Proving the ground-state spin of a seven-site cluster with 14 bonds as the repulsion varies

The seven sites have one orbital each, and the 14 bonds are 1–2–3–4–5–6, 1–4, 1–5, 1–6, 1–7, 2–5, 3–5, 3–6, 3–7 and 5–7. The Hamiltonian is H = −t Σ hᵢⱼ + U Σ nᵢ↑nᵢ↓, where hᵢⱼ = Σσ (c†ᵢσ cⱼσ + h.c.) hops along a bond. Here t = 1, so energies are in units of t.

E(S) is the finite model's lowest energy with five electrons and total spin S. Which spin is lowest at each point of 4 ≤ U ≤ 12?

Lower bounds are rounded down, intervals where the spin is proved are rounded inwards, and those that contain a crossing outwards. Percentages come from the printed intervals.

The one-electron levels are −4.218, 0 (four times), 1.300 and 2.919, so five free electrons leave an open shell, with three in the four orbitals at 0. Values on a grid prove nothing in between, but each E is a minimum of functions linear in U, and so is concave. It therefore lies above the chord through any two lower bounds, between their points, and below the straight line ⟨H(U)⟩ of any one trial state, whose slope is that state's number of doubly occupied sites. The lower bounds below come from verified Cholesky factorizations (the numbers of multiplets are 490 for S = 1/2 and 224 for S = 3/2; 0.6 s in all), and the lines from the lowest state at each point, rounded upwards.

U | E(1/2) ≥ | line above E(1/2) | E(3/2) ≥ | line above E(3/2) | other spins ≥
4 | −6.9695 | −7.9292 + 0.24U | −7.0262 | −8.049 + 0.2558U | −4.2182
6 | −6.5678 | −7.5715 + 0.1673U | −6.5867 | −7.7127 + 0.1877U | −4.2182
7 | −6.4138 | −7.4051 + 0.1417U | −6.4125 | −7.544 + 0.1617U | −4.2182
8 | −6.2829 | −7.2508 + 0.121U | −6.2620 | −7.3815 + 0.14U | −4.2182
9.7 | −6.1011 | −7.0169 + 0.0945U | −6.0500 | −7.1261 + 0.111U | −4.2182
12 | −5.9141 | −6.7531 + 0.07U | −5.8288 | −6.8271 + 0.0833U | −4.2182

The lines above E(1/2) from U = 9.7 and 12 meet at U ≈ 10.76735, at a height of −5.9994. The nearest rival chord, under E(3/2), is at −5.9473 there and clears both ends too, so S = 1/2 on that whole interval. Between U = 6 and 7, the chord under E(1/2) minus the line −7.7127 + 0.1877U above E(3/2) goes from 0.0187 to −0.0150, which gives S = 3/2 from 6 up to 6.554. Between U = 8 and 7, the chord under E(3/2) minus the line −7.2508 + 0.121U above E(1/2) goes from 0.0208 to −0.0087, which gives S = 1/2 from 8 down to 7.295. The points were chosen one at a time, each near the middle of a stretch that was still open, skipping any where the two lowest E(S) nearly tie numerically at both ends. Using every interval's chords and the lines from its two ends, they decide this much:

point added | proved | share of the range left open
4 and 12 | S = 3/2 on (4, 4.45); S = 1/2 on (10.95, 12) | 81%
8 | S = 3/2 on (4, 4.66); S = 1/2 on (7.71, 9.63) and (9.8, 12) | 40%
6 | S = 3/2 on (4, 6.41); S = 1/2 on (7.5, 9.63) and (9.8, 12) | 16%
7 | S = 3/2 on (4, 6.77); S = 1/2 on (6.98, 9.63) and (9.8, 12) | 4.8%
9.7 | S = 3/2 on (4, 6.77); S = 1/2 on (6.98, 12) | 2.6%

The quartet and the doublet cross somewhere in 6.77 ≤ U ≤ 6.98. At U = 7 their lines' slopes are 0.1617 and 0.1417, so raising U favours the doublet.